Five spin-polarized electrons on Haldane's sphere at 2l = 9 with V₁, V₃ and V₅ repulsion

N = 5 spin-polarized electrons share the 10 orbitals of one Landau level on a sphere, a finite shell with l = 9/2. That is one flux quantum above the value 2l = 2 N − 2 of the composite-fermion liquid ν = 1/2 state. With n_m the number of pairs of angular momentum 2l − m (m odd), and Haldane's pseudopotentials V_m as coefficients,
H = n₁ + 0.4 n₃ + 0.1 n₅.
Bound the ground-state energy E.

Bounds are rounded outwards (lower ones down, upper ones up), and the certificate's constant down. Gaps come from the printed numbers, and the shares of the excess are rounded to sum to 100%.

The 5 numbers n_m ≥ 0 sum to 10. Spread evenly over the pair states they give 5.133, the mean energy of all 252 states. The occupations 1000111100 of the L_z orbitals give E ≤ 4.304. An unrestricted determinant (0.1 s) gives E ≤ 4.234. The best vector in 20 occupation states (10 ms) gives E ≤ 3.872. Gaps to the best upper bound are given as shares of the 1.261 gained below that mean.

Minimizing ⟨H⟩ over mean n_m, under conditions that every state obeys, bounds E from below. The rank-k density multipole has the square G_k = 5 + 2 Σ R_k(m) n_m ≥ 0, where the 6j symbol in R_k(m) = 10(−1)^m{9/2 9/2 9−m; 9/2 9/2 k} makes it a polynomial in x = (9 − m)(10 − m)/49.5 − 1: R₁ = x, R₂ = (99 x² + 2 x − 33)/64.
With G₁ alone, the minimum 3.335 has n₃ = 685/88 and n₅ = 195/88, where R₁ ≈ −0.152, −0.596 and G₁ = 0. Dually, with rounded multipliers, every V_m ≥ 0.5022 + 0.6750 R₁, and Σ R_k n_m ≥ −2.5, so E ≥ 10·0.5022 − 2.5·0.6750 ≥ 3.334.
With G₁ and G₂ alone, the minimum 3.575 has n₁ ≈ 1.26, n₃ = 423/88 and n₅ ≈ 3.93, where R₂ ≈ −0.182, −0.485, 0.015 and G₁ = G₂ = 0. Dually, again with rounded multipliers, every V_m ≥ 0.6292 + 0.8931 R₁ + 0.1938 R₂, so E ≥ 10·0.6292 − 2.5·1.0869 ≥ 3.574.
Each row gives the bound, and the multipole that its minimum violates most, both from unrounded n_m.
conditions | E ≥ | gap | worst multipole | time
G_k, k ≤ 1 | 3.335 | 43% | G₂ = −2.5 | <1 ms
G_k, k ≤ 2 | 3.575 | 24% | all ≥ 0 | <1 ms

A rounded certificate for the full linear program subtracts
0.447 G₁ + 0.097 G₂
from H, leaving the constant −2.72000 and pair energies ≥ 0.62890. So E ≥ 10·0.62890 − 2.72000 ≥ 3.569. The best trial state's excess of 0.303 over that sits, by unrounded values, in G₂ (55%), G₁ (22%), n₇ (11%) and n₉ (10%), with the other 2% in smaller terms. The unrounded certificate, which isn't printed, proves the stronger 3.575.

For cubic O, O†O + OO† has no three-body part, so it constrains the n_m too. Its positivity for O = a†a†a† (T1: 9 blocks up to 2×2, 20 ms) gives 3.849 (gap 1.8%). Adding O = a†a†a (T2: 13 blocks up to 5×5, 50 ms) leaves the bound as it is. In all, 3.849 ≤ E ≤ 3.872, with the lower bound from the run with T1, whose own certificate isn't printed.

The mean n_m at each optimum, and the structure factor from all the unrounded n_m (uncertified):
m | x | spread evenly | linear program | + T1, T2 | best trial
1 | 0.45 | 3.78 | 1.26 | 1.53 | 1.64
3 | −0.15 | 2.89 | 4.81 | 5.43 | 5.16
5 | −0.60 | 2.00 | 3.93 | 1.43 | 1.66
7 | −0.88 | 1.11 | 0 | 1.08 | 1.14
9 | −1.00 | 0.22 | 0 | 0.53 | 0.40
G_k/5 for k = 1, …, 9, linear program: 0, 0, 1.75, 0.87, 0.68, 0.74, 0.03, 0.15, 0.78.
+ T1, T2: 0.02, 0.34, 0.97, 1.55, 0.51, 0.24, 0.21, 0.69, 0.46.
Best trial: 0.03, 0.35, 1.01, 1.40, 0.58, 0.26, 0.28, 0.61, 0.49.

With the same H and other fluxes:
2l | E ≥ | E ≤
7 | 5.201 | 5.283
8 | 4.463 | 4.540
9 | 3.849 | 3.872
10 | 3.232 | 3.331
The cusp E(8) + E(10) − 2E(9) lies between −0.049 and 0.173, which leaves its sign open.